Bose–Hubbard model on the triangular tube at filling 1

Each site of the infinite triangular tube (three legs, joined by a triangle of rungs at every step) holds any number of bosons, n = b†b. A site has 2 leg bonds and 2 rung bonds.
H = −Σ_leg K_ij − Σ_rung K_ij + Σ u_i, with K_ij = b_i†b_j + h.c. and u = 15n(n − 1).
Bound e, the lowest energy per site at mean density ⟨n⟩ = 1.

Bounds and percentage ranges are rounded outwards (lower ends down, upper ends up). Gaps and other percentages come from the printed numbers.

Anderson's bound writes H as a sum of overlapping cluster Hamiltonians h, each at least its lowest level. A chemical potential handles the density: replacing u by v = u − 2n shifts e by −2. Each h conserves N = Σ n, so small N can be diagonalized (levels at or near the minimum are rounded down, to certified floors). For the tail of large N, h is bounded by a sum of one-site floors, since ±K_ij ≤ n_i + n_j.
A leg bond has h = −K₁₂ + ¼(v₁ + v₂). On |1, 1⟩, |2, 0⟩ (symmetrized) it is [−1, −2; −2, 13/2]. For N = 0…2 the lowest levels are 0, −1.5001, −1.5001. For whole n the floor is 3.75n² − 5.25n ≥ 5n − 6.5 on each end, so h ≥ 5N − 13, which is at least 2 from N = 3 on.
A rung bond has the same h as a leg bond.
So e ≥ 2 − 1.5001 − 1.5001 ≥ −1.001.

For the star of bonds around a site, let h be 0.8u − 11.06n at the centre, plus the mean of 0.1u − 1.07n − K over its 2 leg neighbours, plus the mean of 0.1u − 1.07n − K over its 2 rung neighbours. For N = 0…9 the lowest levels are 0, −11.154, −11.919, −12.584, −13.142, −13.5688, −13.002, −12.236, −11.276, −10.083. For whole n the floor is 12n² − 25.06n ≥ 2n − 15.06 on the centre, 0.75n² − 1.785n ≥ 2n − 4.605 on each of 2 tips and 0.75n² − 1.785n ≥ 2n − 4.605 on each of 2 tips, so h ≥ 2N − 33.48, which is at least −13.48 from N = 10 on. The stars add up to H with u replaced by u − 13.2n, so e ≥ 13.2 − 13.5688 ≥ −0.369.

Trial states bound e from above. The best Gutzwiller product of one-site states that was found has n = 1. On-site energy 0 and hopping 0 give e ≤ 0.000. Products of clusters of 2 sites, holding 1/2 of the leg bonds, give −0.066. A pair gas starts from n = 1 everywhere, with energy 0. Exciting a bond to (|2, 0⟩ + |0, 2⟩)/√2 costs Δ = 30, with matrix element τ = 2 on leg and rung bonds. Let ψ be the square root of a distribution that excites disjoint bonds with weight y² each, y = 0.065. As ψ ≥ 0 and no off-diagonal element of H is positive, other hops can be dropped, and a bond that is excited with probability w adds at most w(Δ − 2τ/y). The monomer–dimer recursion gives w ≥ 0.004104. With 1 and 1 bonds per site that adds at most −0.258, so e ≤ −0.258. Matrix-product states of bond dimension 2, 4, 8 and 12 give −0.114, −0.237, −0.285 and −0.288.

In the table, a cluster's bonds first have equal weights within a class, each with its share of its ends. Then each u, n and bond gets its own weight. The chemical potential is optimized for every entry. Sectors up to the listed N (lower for a row's smaller clusters) are certified one by one, on symmetric states, which hold the lowest level by Perron–Frobenius. A double star is a bond and every bond that touches it. A star's rim is the bonds among its tips. 'With all neighbours' adds every adjacent site, and all bonds among them. An asterisk means that the tail's floor is reached, so a higher N could do better. Gaps from the reweighted bounds to −0.288 are relative to T = 0.611, the size of the hopping energy in the matrix-product state.
clusters | sites | N ≤ | states in the largest sector | e ≥ (equal) | e ≥ (reweighted) | gap | seconds
bonds | 2, 2 | 24 | 13 | −1.001 | −1.001 | 117% | 0.2
triangles + leg bonds | 3, 2 | 6 | 7 | −0.813 | −0.810 | 85% | 0.08
4-rings | 4 | 8 | 45 | −0.554 | −0.554 | 44% | 0.04
stars | 5 | 9 | 245 | −0.451 | −0.369 | 13% | 0.2
stars with their rims | 5 | 9 | 245 | −0.474 | −0.369 | 13% | 0.4
sections 2 sites long | 6 | 11 | 392 | −0.430 | −0.430 | 23% | 0.2
double stars | 8, 7 | 17 | 58773 | −0.416 | −0.327 | 6.4% | 54
bonds with all neighbours | 8, 7 | 17 | 88605 | −0.392 | −0.321* | 5.4% | 95
triangles with all neighbours | 9 | 16 | 62634 | −0.354 | −0.309 | 3.4% | 27

Once averaged over the lattice's symmetries, a state has the same ⟨n⟩, ⟨u⟩ and ⟨K⟩ throughout each class, and reweighting exploits that. The optimum of the equally weighted triangles with all neighbours has these uncertified averages:
part | averages | its best share of the class's u or K
α: 3 sites of degree 4 | ⟨n⟩ = 1.00, ⟨u⟩ = 0.389 | 0.89
β: 6 sites of degree 3 | ⟨n⟩ = 1.00, ⟨u⟩ = 0.403 | 0.11
3 rung bonds α–α | ⟨K⟩ = 0.28 | 0.91
6 leg bonds α–β | ⟨K⟩ = 0.41 | 1.00
6 rung bonds β–β | ⟨K⟩ = 0.38 | 0.09
After reweighting, ⟨u⟩ = 0.375 on sites, ⟨K⟩ = 0.34 on rung bonds and ⟨K⟩ = 0.34 on leg bonds. Leaving the weights of n, of u or of the bonds unoptimized gives −0.341, −0.350 or −0.353. With all weights free, also making equivalent sites agree on every P(n) up to n = 4 adds nothing visible. At the reweighted optimum (−0.309) the 9-site cluster has N = 9, and P(n) ≈ 0.013, 0.975, 0.012, <0.001, … on a site of degree 4, against 0.011, 0.978, 0.011, <0.001, … in the matrix-product state. Thus −0.309 ≤ e ≤ −0.288, and the Gutzwiller bound is too high by 47% to 51% of T.

With the hopping scaled by s, using reweighted stars:
s | e ≥ | Gutzwiller e ≤ | its largest |⟨b⟩|
1/4 | −0.019 | 0.000 | 0
1/2 | −0.079 | 0.000 | 0
3/4 | −0.191 | 0.000 | 0
5/4 | −0.624 | 0.000 | 0
3/2 | −0.965 | −0.100 | 0.47
2 | −1.908 | −0.858 | 0.71
As e is concave in s, the true hopping energy at s = 1 is at least (−0.624 + 0.288)/0.25 = −1.344 and at most (−0.288 + 0.079)/0.5 = −0.418.